The ⁴D terms of g¹¹ with Coulomb repulsion on a sphere: a test of Hund's first rule by pair counting

Eleven electrons occupy the 18 states of one l = 4 shell, without spin–orbit coupling. With n_λ the number of pairs of orbital angular momentum λ,
H = 100 n₀ + 17 n₁ + 20 n₂ − 7 n₃ − n₄ − 17 n₅ − 6 n₆ − 18 n₇ + 20 n₈,
scaled and rounded from Coulomb repulsion on a sphere's surface, less its monopole part. Bound E, the lowest of the 16 ⁴D terms, and compare it with the term that Hund's rules pick.

Bounds are rounded outwards (lower ones down, upper ones up), the certificate's collected terms down, and the distance to Hund's term up. Gaps and percentages come from the printed numbers.

Hund's term ⁸K occurs once and contains the determinant with m = 4, …, −4 up and m = 4, 3 down. That has n₀ = 2/9, n₁ = 11/3, n₂ = 10/9, n₃ = 77/9, n₄ = 2, n₅ = 121/9, n₆ = 26/9, n₇ = 58/3 and n₈ = 34/9, so E(⁸K) ≈ −473.44.

Minimizing ⟨H⟩ over mean n_λ ≥ 0, under conditions that every state obeys, bounds E from below. Of the 55 pairs, spin 3/2 makes Y = n₁ + n₃ + n₅ + n₇ = S(S + 1)/2 + 3·11·9/8 = 39 triplets. L = 2 fixes X = 2 n₁ + 6 n₂ + 12 n₃ + 20 n₄ + 30 n₅ + 42 n₆ + 56 n₇ + 72 n₈ at 6 + 11·9·20 = 1986. So E ≥ −764.6, at n₅ = 435/13, n₆ = 16 and n₇ = 72/13. The squares of the charge and spin multipoles of rank k ≤ 8 can't be negative: G_k = 11 + 2 Σ R_k n_λ ≥ 0 and G′_k = 33 + 2 (Σ_(λ odd) − 3 Σ_(λ even)) R_k n_λ ≥ 0, with the 6j symbol R_k = 9(−1)^λ{4 4 λ; 4 4 k}. The seven holes form pairs too. In a channel of w = 2λ + 1 (singlet) or 3(2λ + 1) (triplet) states, reordering the operators counts h_λ = n_λ + w(1 − 2·11/18) ≥ 0 of them, so n₀ ≥ 2/9, n₁ ≥ 2, n₂ ≥ 10/9, n₃ ≥ 14/3, n₄ ≥ 2, n₅ ≥ 22/3, n₆ ≥ 26/9, n₇ ≥ 10 and n₈ ≥ 34/9. With v particles unpaired (the seniority), the quasi-spin Casimir gives n₀ = (11 − v)(9 − v)/36. The levels divide into 6 with v = 5 and 10 with v = 7, so n₀ ≤ 2/3.

Each step imposes the violated condition that raises the bound most. Only the closest runners-up are named, and bounds come from the unrounded minima.
1. G₂ = 11 + (1540 n₀ + 1309 n₁ + 883 n₂ + 334 n₃ − 230 n₄ − 665 n₅ − 791 n₆ − 392 n₇ + 784 n₈)/770 is −37.2 there. Imposing G₂ ≥ 0 gives E ≥ −553.1, at n₃ ≈ 13.00, n₄ ≈ 14.96, n₇ ≈ 26.00 and n₈ ≈ 1.04. In its place, n₈ ≥ 34/9 would give −662.0, G′₆ (which was −16) would give −691.3 and n₁ ≥ 2 would give −698.7.
2. G₄ = 11 + (2002 n₀ + 1001 n₁ − 299 n₂ − 949 n₃ − 467 n₄ + 581 n₅ + 721 n₆ − 784 n₇ + 196 n₈)/1001 is −28.5 there. Imposing G₄ ≥ 0 gives E ≥ −449.4, at n₁ ≈ 5.75, n₃ ≈ 12.86, n₆ ≈ 15.78, n₇ ≈ 20.38 and n₈ ≈ 0.222. In its place, n₅ ≥ 22/3 would give −499.9, n₈ ≥ 34/9 would give −500.2 and G′₇ (which was −16) would give −513.8.
3. Imposing n₀ ≥ 2/9 gives E ≥ −435.7, at n₀ = 2/9, n₁ ≈ 5.56, n₃ ≈ 12.82, n₆ ≈ 15.66, n₇ ≈ 20.62 and n₈ ≈ 0.122. In its place, n₅ ≥ 22/3 would give −440.7.
4. Imposing n₅ ≥ 22/3 gives E ≥ −427.0, at n₀ = 2/9, n₁ ≈ 1.47, n₃ ≈ 16.29, n₅ = 22/3, n₆ ≈ 11.57, n₇ ≈ 13.91 and n₈ ≈ 4.21. In its place, n₈ ≥ 34/9 would give −427.9.
5. Imposing n₂ ≥ 10/9 gives E ≥ −425.3, at n₀ = 2/9, n₁ ≈ 1.75, n₂ = 10/9, n₃ ≈ 14.57, n₅ = 22/3, n₆ ≈ 11.15, n₇ ≈ 15.35 and n₈ ≈ 3.52. In its place, G′₄ (which was −16) would give −426.2.
6. G′₄ = 33 − (6006 n₀ − 1001 n₁ − 897 n₂ + 949 n₃ − 1401 n₄ − 581 n₅ + 2163 n₆ + 784 n₇ + 588 n₈)/1001 is −13.3 there. Imposing G′₄ ≥ 0 gives E ≥ −424.6, at n₀ = 2/9, n₁ ≈ 3.2422, n₂ = 10/9, n₃ ≈ 10.5322, n₄ ≈ 3.1997, n₅ = 22/3, n₆ ≈ 8.8373, n₇ ≈ 17.8923 and n₈ ≈ 2.6296. In its place, n₈ ≥ 34/9 would give −424.7.
7. Imposing n₈ ≥ 34/9 gives E ≥ −422.5, at n₀ = 2/9, n₁ ≈ 1.998, n₂ = 10/9, n₃ ≈ 12.027, n₄ ≈ 2.692, n₅ ≈ 9.141, n₆ ≈ 8.197, n₇ ≈ 15.834 and n₈ = 34/9. In its place, G₃ (which was −1.2) would give −424.2.
8. G₇ = 11 − (1430 n₀ − 572 n₁ − 364 n₂ + 728 n₃ − 560 n₄ + 260 n₅ − 76 n₆ + 13 n₇ − n₈)/715 is −0.153 there. Imposing G₇ ≥ 0 gives E ≥ −422.5, at n₀ = 2/9, n₁ ≈ 2.02, n₂ = 10/9, n₃ ≈ 11.93, n₄ ≈ 2.78, n₅ ≈ 9.19, n₆ ≈ 8.11, n₇ ≈ 15.86 and n₈ = 34/9. In its place, n₁ ≥ 2 would give −422.5.
Now all 25 hold. For a certificate, subtract the conditions with rounded multipliers, collect terms, and give all 55 pairs the lowest coefficient:
H ≥ H − 12.29 G₂ − 3.824 G₄ − 64.41 h₀ − 2.559 h₂ − 3.272 h₈ − 0.4784 G₇ + 12.39 (Y − 39) + 0.01184 (X − 1986)
≥ −659.724 + 4.318 n₀ + 4.313 n₁ + 4.317 n₂ + 4.313 n₃ + 4.317 n₄ + 4.313 n₅ + 4.317 n₆ + 4.313 n₇ + 4.317 n₈
≥ −659.724 + 55·4.313 ≥ −422.6. The unrounded certificate, which isn't printed, proves the stronger −422.5.

The best ⁴D vector in 308 determinants, with n_λ ≈ 0.30, 3.37, 1.81, 7.76, 4.24, 11.47, 5.56, 16.40, 4.08, gives E ≤ −376.9. Its excess of 45.7 over −422.6 comes from the certificate's terms (multiplier times value in the unrounded state), led by 12.29·1.69 for G₂ (45%), 3.824·3.71 for G₄ (31%), 64.41·0.0785 for h₀ (11%), 0.4784·5.56 for G₇ (6%) and 2.559·0.698 for h₂ (4%). The linear program (4 ms) leaves a gap of 47% of 96.6, that vector's distance to ⁸K. For O cubic in the fermion operators, O†O + OO† ≥ 0 has no three-body part. These T1 and T2 conditions (0.1 s) raise the bound to −400.9 (gap 25%).
So 72.5 ≤ E − E(⁸K) ≤ 96.6, with the lower bound from the run with T1 and T2, whose own certificate isn't printed. The ⁴D terms obey Hund's first rule, as is proved from step 2 on.

Lower and upper bounds on the lowest term of each of these types, measured from ⁸K:
term | how many | linear program | + T1, T2 | at most
⁴S | 2 | 51.0 | 75.3 | 122.3
⁴P | 13 | 51.0 | 74.1 | 91.5
⁴D | 16 | 50.9 | 72.5 | 96.6
⁴F | 25 | 50.9 | 70.8 | 88.6
⁴G | 25 | 50.9 | 69.7 | 95.6
⁴H | 30 | 51.0 | 69.1 | 92.8
⁴I | 27 | 51.1 | 69.1 | 91.7
⁴K | 28 | 51.1 | 69.6 | 91.9
⁴L | 23 | 51.2 | 70.4 | 96.8